Ground-state phase diagram of the hard-core lattice gas on the square lattice

The infinite square lattice consists of the integer points (x, y), with metric R² = x² + y². Each site has an occupation n = 0 or 1, and H = Σ V nᵢnⱼ − Σ μ nᵢ, counting each pair once, with couplings labelled by symmetry class. No two particles may form a pair of class 1, 2, 3, 4, 5 or 6.

class | R² | example | pairs per site
1 | 1 | (0,0) to (1,0) | 2
2 | 2 | (0,0) to (1,1) | 2
3 | 4 | (0,0) to (2,0) | 2
4 | 5 | (0,0) to (2,1) | 4
5 | 8 | (0,0) to (2,2) | 2
6 | 9 | (0,0) to (3,0) | 2
8 | 13 | (0,0) to (3,2) | 4
9 | 16 | (−3,0) to (1,0) | 2

Bound the ground-state energy per site, E₀, for all real V₈, V₉ and μ.

With spatial averages θ = ⟨n⟩ and P = ⟨nᵢnⱼ⟩, the energy per site is E = −μθ + 4V₈P₈ + 2V₉P₉. An inequality that holds in every state of a small cluster can be averaged over all the cluster's symmetry images. That makes it a linear constraint on these moments in any configuration, periodic or not. Below, a, b, c, … are the values on a cluster's sites, in order, and brackets give the classes of their pairs.

On the triangle a (1,0), b (0,1), c (3,3) [ab excluded; ac, bc in class 8], the integer N = a+b−c has ⟨N⟩ = θ and ⟨N²⟩ = 3θ − 4P₈, so N(N−1) ≥ 0 gives L₁ = θ − 2P₈ ≥ 0.
On the triangle a (−3,0), b (1,0), c (0,2) [bc excluded; ac in 8; ab in 9], (b+c−a)(b+c−a−1) ≥ 0 gives L₂ = θ − P₈ − P₉ ≥ 0.
On a (0,−1), b (1,−1), c (−1,0), d (0,0), e (1,0), f (2,0), g (−1,1), k (0,1), l (1,1), m (2,1), o (0,2), p (1,2), r (2,2), add these lines, whose means follow the arrows:
  2r − (a + b + c + d + e + f + g + k + l + m + o + p) → −10θ
  −2(ar + cr) → −4P₈
  ap + bo + cm + fg − 2(br + gr) → 0, in a further class 7, with R² = 10
Over 22 allowed states the least sum is −1, so L₃ = 1 − 10θ − 4P₈ ≥ 0.
On a (0,−1), b (1,−1), c (2,−1), d (−1,0), e (0,0), f (1,0), g (2,0), k (3,0), l (−1,1), m (0,1), o (1,1), p (2,1), r (0,2), s (1,2), t (2,2), add:
  3d − (a + b + c + e + f + g + l + m + o + p + r + s + t) → −10θ
  at + cl + cr − 3dt → 0, in class 8
  −4dk → −4P₉
  as + br + bt + cs + gl + lt − 3(cd + dp) → 0, in class 7
Over 33 allowed states the least sum is −1, so L₄ = 1 − 10θ − 4P₉ ≥ 0.
On a (0,−1), b (1,−1), c (−1,0), d (0,0), e (1,0), f (2,0), g (−1,1), k (0,1), l (1,1), m (2,1), o (3,1), p (0,2), r (1,2), s (2,2), t (1,3), add:
  3s − (b + d + e + f + g + k + l + m + o + p + r + t) → −9θ
  −4(as + cs) → −8P₈
  bt + go → 2P₉
  bp + do + dt + fg + ft + op − 3(bs + gs) → 0, in class 7
Over 34 allowed states the least sum is −1, so L₅ = 1 − 9θ − 8P₈ + 2P₉ ≥ 0.
On a (−1,−1), b (0,−1), c (1,−1), d (2,−1), e (−1,0), f (0,0), g (1,0), k (2,0), l (3,0), m (−1,1), o (0,1), p (1,1), r (2,1), s (3,1), t (−1,2), u (0,2), v (1,2), w (2,2), β (0,3), γ (1,3), add:
  2(l + β) − (a + d + f + g + k + o + p + r + t + u + v + w) → −8θ
  ar + av + du + kt − 2(kβ + lu) → 0, in class 8
  −(cγ + ms) − 3(bβ + el) → −8P₉
  ak + au + dv + rt − 2(gβ + lo) → 0, in class 7
  aw + dt − 2lβ → 0, in a further class 11, with R² = 18
Over 91 allowed states the least sum is −1, so L₆ = 1 − 8θ − 8P₉ ≥ 0.

These, with the obvious P₈ ≥ 0 and P₉ ≥ 0, enclose a polytope with 7 vertices. As E is linear, its least value at a vertex bounds E₀ from below.

vertex | k with Lₖ = 0 | θ | P₈ | P₉ | E
I | 1, 2 | 0 | 0 | 0 | 0
II | 3, 4 | 1/10 | 0 | 0 | −μ/10
III | 3, 5 | 1/11 | 1/44 | 0 | (V₈ − μ)/11
IV | 1, 2, 3, 4, 5, 6 | 1/12 | 1/24 | 1/24 | (2V₈ + V₉ − μ)/12
V | 4, 6 | 1/12 | 0 | 1/24 | (V₉ − μ)/12
VI | 1, 5 | 1/13 | 1/26 | 0 | (2V₈ − μ)/13
VII | 2, 6 | 1/16 | 0 | 1/16 | (2V₉ − μ)/16

Periodic structures realize these:
I: the empty lattice.
II: particles only where 3x − y ≡ 0 mod 10 (10-site √10×√10 cell).
III: particles only where 3x − y ≡ 0 mod 11 (11-site cell).
IV: particles only where 3x + 2y ≡ 0 mod 12 (12-site cell).
V: particles only where 3x − y ≡ 0 mod 12 (12-site cell).
VI: particles only where 3x + 2y ≡ 0 mod 13 (13-site √13×√13 cell).
VII: particles only at (0,0), with periods (4,0), (0,4) (16-site 4×4 cell).

As all 7 are realized, the bound is always exact. A realized vertex is a ground state wherever no adjacent vertex (in brackets) is lower:
I: μ ≤ 0 (II), 2V₈ + V₉ ≥ μ (IV), 2V₈ ≥ μ (VI), 2V₉ ≥ μ (VII).
II: μ ≥ 0 (I), 10V₈ + μ ≥ 0 (III), 10V₈ + 5V₉ + μ ≥ 0 (IV), 5V₉ + μ ≥ 0 (V).
III: 10V₈ + μ ≤ 0 (II), 10V₈ + 11V₉ + μ ≥ 0 (IV), 9V₈ + 2μ ≥ 0 (VI).
IV: μ ≥ 2V₈ + V₉ (I), 10V₈ + 5V₉ + μ ≤ 0 (II), 10V₈ + 11V₉ + μ ≤ 0 (III), V₈ ≤ 0 (V), μ ≥ 2V₈ + 13V₉ (VI), 2V₉ + μ ≥ 8V₈ (VII).
V: 5V₉ + μ ≤ 0 (II), V₈ ≥ 0 (IV), 2V₉ + μ ≥ 0 (VII).
VI: μ ≥ 2V₈ (I), 9V₈ + 2μ ≤ 0 (III), 2V₈ + 13V₉ ≥ μ (IV).
VII: μ ≥ 2V₉ (I), 8V₈ ≥ 2V₉ + μ (IV), 2V₉ + μ ≤ 0 (V).

The last table starts from the box in which each moment has its own range, and admits the Lₖ by cluster size. It counts the region's vertices and those that a structure realizes. The searches whose results were kept took 0.3 s, with candidate clusters and inequalities already listed.

inequalities | vertices | realized | relative volume
none | 8 | 1 | 13300
up to 3 sites | 5 | 1 | 1670
up to 13 sites | 5 | 3 | 1.31
up to 15 sites | 6 | 5 | 1.03
up to 20 sites | 7 | 7 | 1.00